The spectral gap from a supersymmetric partner

On the line let W = −(3/2) tanh³x + 4 tanh x − 1/8 and H₋ = −d²/dx² + W² − W′. Bound the gap Δ above its ground state.

Bounds are rounded outwards (lower ones down, upper ones up). Percentages come from the rounded numbers as printed.

With Q = d/dx + W, H₋ = Q†Q annihilates the normalizable exp(−∫W). QQ† has the same spectrum without that zero, so Δ is the lowest level of H = QQ† = −d²/dx² + V, with V = W² + W′. Put t = tanh x ∈ (−1, 1), so that t′ = 1 − t² and V = 9t⁶/4 − 15t⁴/2 + 3t³/8 + 15t²/2 − t + 257/64, which tends to 441/64 on the left and 361/64 on the right.

The Bakry–Émery bound Δ ≥ inf 2W′ says nothing, as 2W′ = 9t⁴ − 17t² + 8 gets down to about −0.028.

For real w(x), integrating ‖ψ′ + wψ‖² by parts gives H = A†A + U, with A = d/dx + w and U = V + w′ − w². As A†A ≥ 0, Δ ≥ inf U, and a number lies under U if the difference can be written with no negative term.

With w = bt³ + at, U = (9/4 − b²)t⁶ − (2ab + 3b + 15/2)t⁴ + 3t³/8 + (−a² − a + 3b + 15/2)t² − t + a + 257/64, and inf U is largest near a = 1.33 and b = −0.755. For w = 21t/16 − 3t³/4,
  w′ = 9t⁴/4 − 57t²/16 + 21/16 and w² = 9t⁶/16 − 63t⁴/32 + 441t²/256
  U = 27t⁶/16 − 105t⁴/32 + 3t³/8 + 567t²/256 − t + 341/64
  U − 83/16 = (t − 1/4)²[(t − 7/8)²[(27/16)(t + 9/8)² + 97/512] + t²/16 + (t/512 + 2611/65536)] + (1761/65536 − 143t/8192) ≥ 0
so Δ ≥ 83/16 > 5.18.

No orthogonality is needed for an upper bound on the partner. Take ψ = φ = e^(x/2) sech x, so that ψ′/φ = 1/2 − t. Averaging over the normalized φ², (n + 2)⟨tⁿ⁺¹⟩ = n⟨tⁿ⁻¹⟩ + ⟨tⁿ⟩, so ⟨t⟩ = 1/2, ⟨t²⟩ = 1/2, ⟨t³⟩ = 3/8, ⟨t⁴⟩ = 3/8 and ⟨t⁶⟩ = 5/16. Then
  kinetic = ⟨t² − t + 1/4⟩ = 1/2 − 1/2 + 1/4 = 1/4
  potential = ⟨9t⁶/4 − 15t⁴/2 + 3t³/8 + 15t²/2 − t + 257/64⟩ = 45/64 − 45/16 + 9/64 + 15/4 − 1/2 + 257/64 = 339/64
and Δ ≤ 1/4 + 339/64 = 355/64 < 5.55.

So 5.18 ≤ Δ ≤ 5.55, a gap of 6.7% of Δ itself. Numerically (uncertified) Δ ≈ 5.514. On the same scale the lower bound misses it by 6.1%, and the upper by 0.65%.